Do the charges −1, −1.05 and 1.05 bind at masses 1, 0.9 and 0.1?

In the 3D continuum (ħ = 1), three particles with masses 1, 0.9 and 0.1 and charges −1, −1.05 and 1.05 have
H = p₁²/2 + 5p₂²/9 + 5p₃² + 1.05/r₁₂ − 1.05/r₁₃ − 1.1025/r₂₃.
E is the bottom of the spectrum at zero total momentum.

Final and intermediate bounds are rounded outwards (lower ones down, upper ones up), with their coefficients rounded in the safe direction. Percentages come from the printed numbers.

1. The threshold. The atom 13 has reduced mass 1/11 and energy −441/8800 and the atom 23 has reduced mass 0.09 and energy −0.05469778125, so binding means E < −0.05469778125.

2. One exponential. Any state's mean energy bounds E from above. Put r₁₂ = x + y, r₁₃ = x + z, r₂₃ = y + z, with volume r₁₂r₁₃r₂₃ dx dy dz. For the weight exp(−αx − βy − γz), let Π = αβγ. In units of 1/Π³, the overlap (the integral of 1) is 2(α + β + γ)(αβ + αγ + βγ) − 4Π, and the integral of 1/r₁₂ is 2α²β² + (α + β + γ)Π. By parts, ψ = e^(−F) has ⟨p²⟩ = ⟨∇²F⟩/2. Between two exponentials with exponents a, b and a′, b′ at a particle, its p² gives (a + b)(a′ + b′) − (ab′ + a′b)(1 − cos θ), with θ the angle there, and the integral of 1 − cos θ₁ is 4α²(β + γ). Take ψ = exp(−r₁₂/2 − 13r₂₃/2).
ψ² has (α, β, γ) = (1, 14, 13), Π = 182 and overlap 2·28·209 − 4·182 = 10976. 1/r₁₂ gives 2·14² + 5096 = 5488, 1/r₁₃ gives 2·13² + 5096 = 5434 and 1/r₂₃ gives 2·182² + 5096 = 71344.
Then p₁² gives (1/2)·5488 = 2744, p₂² gives (1/2)·5488 + (13/2)·71344 = 466480 and p₃² gives (13/2)·71344 = 463736. The kinetic energy is (1/2)·2744 + (5/9)·466480 + 5·463736 = 23212868/9 and the net attraction is −1.05·5488 + 1.05·5434 + 1.1025·71344 = 78600.06.
Multiplying the exponents by λ gives ⟨H⟩ ≤ 234.987λ² − 7.16108λ. At λ ≈ 0.01524, E ≤ −7.16108²/(4·234.987) ≤ −0.054557. That is 0.26% above −0.05469778125.

3. Two exponentials. Take ψ = φ + χ, with φ = exp(−8r₁₃ − 3r₂₃) and χ = exp(−r₁₂ − r₁₃ − 8r₂₃).
φ² has (α, β, γ) = (16, 6, 22), Π = 2112 and overlap 2·44·580 − 4·2112 = 42592. 1/r₁₂ gives 2·96² + 92928 = 111360, 1/r₁₃ gives 2·352² + 92928 = 340736 and 1/r₂₃ gives 2·132² + 92928 = 127776.
Then p₁² gives 8·340736 = 2725888, p₂² gives 3·127776 = 383328 and p₃² gives 8·340736 + 3·127776 = 3109216. The kinetic energy is (1/2)·2725888 + (5/9)·383328 + 5·3109216 = 17121984 and the net attraction is −1.05·111360 + 1.05·340736 + 1.1025·127776 = 381717.84.
φχ has (α, β, γ) = (10, 12, 20), Π = 2400 and overlap 2·42·560 − 4·2400 = 37440. 1/r₁₂ gives 2·120² + 100800 = 129600, 1/r₁₃ gives 2·200² + 100800 = 180800 and 1/r₂₃ gives 2·240² + 100800 = 216000. The three 1 − cos θ give 12800, 17280 and 35200.
Then p₁² gives 16·37440 − 8·12800 = 496640, p₂² gives 27·37440 − 3·17280 = 959040 and p₃² gives 99·37440 − 67·35200 = 1348160. The kinetic energy is (1/2)·496640 + (5/9)·959040 + 5·1348160 = 7521920 and the net attraction is −1.05·129600 + 1.05·180800 + 1.1025·216000 = 291900.
χ² has (α, β, γ) = (4, 18, 18), Π = 1296 and overlap 2·40·468 − 4·1296 = 32256. 1/r₁₂ gives 2·72² + 51840 = 62208, 1/r₁₃ gives 2·72² + 51840 = 62208 and 1/r₂₃ gives 2·324² + 51840 = 261792.
Then p₁² gives 62208 + 62208 = 124416, p₂² gives 62208 + 8·261792 = 2156544 and p₃² gives 62208 + 8·261792 = 2156544. The kinetic energy is (1/2)·124416 + (5/9)·2156544 + 5·2156544 = 12043008 and the net attraction is −1.05·62208 + 1.05·62208 + 1.1025·261792 = 288625.68.
Relative to φ², the other two have the weights 2·(22/25)³ = 1.362944 and (44/27)³ ≈ 4.327796. The sums are about 233218.0 for the norm, 79493620 for the kinetic energy and 2028674 for the attraction.
Multiplying the exponents by λ gives ⟨H⟩ ≤ 340.856λ² − 8.69861λ. At λ ≈ 0.01276, E ≤ −8.69861²/(4·340.856) ≤ −0.055496.

Result: E ≤ −0.055496. The system is bound by at least 0.055496 − 0.05469778125 ≥ 0.000798, or about 1.5% of the atom's binding energy, which step 2's state missed. A large basis gives −0.058849 (uncertified), so the proof finds about 19% of the binding.
Step 3's state has ⟨1/r₁₂⟩ ≤ 0.0305, ⟨1/r₁₃⟩ ≈ 0.0469 and ⟨1/r₂₃⟩ ≈ 0.0851. So it stays below −0.05469778125 while the coefficient of 1/r₁₂ is under 1.05 + 0.000798/0.0305 ≥ 1.076.

Second case. Three particles with masses 1, 0.9 and 0.1 and charges −1, −1.1 and 1.05 have
H = p₁²/2 + 5p₂²/9 + 5p₃² + 1.1/r₁₂ − 1.05/r₁₃ − 1.155/r₂₃.

1. The threshold. The atom 13 has reduced mass 1/11 and energy −441/8800 and the atom 23 has reduced mass 0.09 and energy −0.060031125, so binding means E < −0.060031125. Far away, particle 1 feels 1/(20r), so any binding has to come from short distances.

2. One exponential. Take ψ = exp(−r₁₂/2 − 13r₂₃/2).
ψ² has (α, β, γ) = (1, 14, 13), Π = 182 and overlap 2·28·209 − 4·182 = 10976. 1/r₁₂ gives 2·14² + 5096 = 5488, 1/r₁₃ gives 2·13² + 5096 = 5434 and 1/r₂₃ gives 2·182² + 5096 = 71344.
Then p₁² gives (1/2)·5488 = 2744, p₂² gives (1/2)·5488 + (13/2)·71344 = 466480 and p₃² gives (13/2)·71344 = 463736. The kinetic energy is (1/2)·2744 + (5/9)·466480 + 5·463736 = 23212868/9 and the net attraction is −1.1·5488 + 1.05·5434 + 1.155·71344 = 82071.22.
Multiplying the exponents by λ gives ⟨H⟩ ≤ 234.99λ² − 7.4773λ. At λ ≈ 0.01591, E ≤ −7.4773²/(4·234.99) ≤ −0.05948. That is 0.92% above −0.060031125.

3. Two exponentials. Take ψ = φ + χ/2, with φ = exp(−r₁₂ − 14r₂₃) and χ = exp(−r₁₂ − 12r₁₃ − 3r₂₃).
φ² has (α, β, γ) = (2, 30, 28), Π = 1680 and overlap 2·60·956 − 4·1680 = 108000. 1/r₁₂ gives 2·60² + 100800 = 108000, 1/r₁₃ gives 2·56² + 100800 = 107072 and 1/r₂₃ gives 2·840² + 100800 = 1512000.
Then p₁² gives 108000, p₂² gives 108000 + 14·1512000 = 21276000 and p₃² gives 14·1512000 = 21168000. The kinetic energy is (1/2)·108000 + (5/9)·21276000 + 5·21168000 = 117714000 and the net attraction is −1.1·108000 + 1.05·107072 + 1.155·1512000 = 1739985.6.
φχ has (α, β, γ) = (14, 19, 29), Π = 7714 and overlap 2·62·1223 − 4·7714 = 120796. 1/r₁₂ gives 2·266² + 478268 = 619780, 1/r₁₃ gives 2·406² + 478268 = 807940 and 1/r₂₃ gives 2·551² + 478268 = 1085470. The three 1 − cos θ give 37632, 62092 and 111012.
Then p₁² gives 13·120796 − 12·37632 = 1118764, p₂² gives 60·120796 − 17·62092 = 6192196 and p₃² gives 210·120796 − 168·111012 = 6717144. The kinetic energy is (1/2)·1118764 + (5/9)·6192196 + 5·6717144 = 338266898/9 and the net attraction is −1.1·619780 + 1.05·807940 + 1.155·1085470 = 1420296.85.
χ² has (α, β, γ) = (26, 8, 30), Π = 6240 and overlap 2·64·1228 − 4·6240 = 132224. 1/r₁₂ gives 2·208² + 399360 = 485888, 1/r₁₃ gives 2·780² + 399360 = 1616160 and 1/r₂₃ gives 2·240² + 399360 = 514560.
Then p₁² gives 485888 + 12·1616160 = 19879808, p₂² gives 485888 + 3·514560 = 2029568 and p₃² gives 12·1616160 + 3·514560 = 20937600. The kinetic energy is (1/2)·19879808 + (5/9)·2029568 + 5·20937600 = 1041798976/9 and the net attraction is −1.1·485888 + 1.05·1616160 + 1.155·514560 = 1756808.
Relative to φ², the other two have the weights (120/551)³ ≈ 0.01032973 and (1/4)·(7/26)³ ≈ 0.004878812. The sums are about 109893 for the norm, 118667000 for the kinetic energy and 1763230 for the attraction.
Multiplying the exponents by λ gives ⟨H⟩ ≤ 1079.9λ² − 16.044λ. At λ ≈ 0.007428, E ≤ −16.044²/(4·1079.9) ≤ −0.05959.

Result: E ≤ −0.060031125, the threshold itself. The trial states reach only −0.05959, so they fail to prove binding. A large basis reaches −0.06125 (uncertified).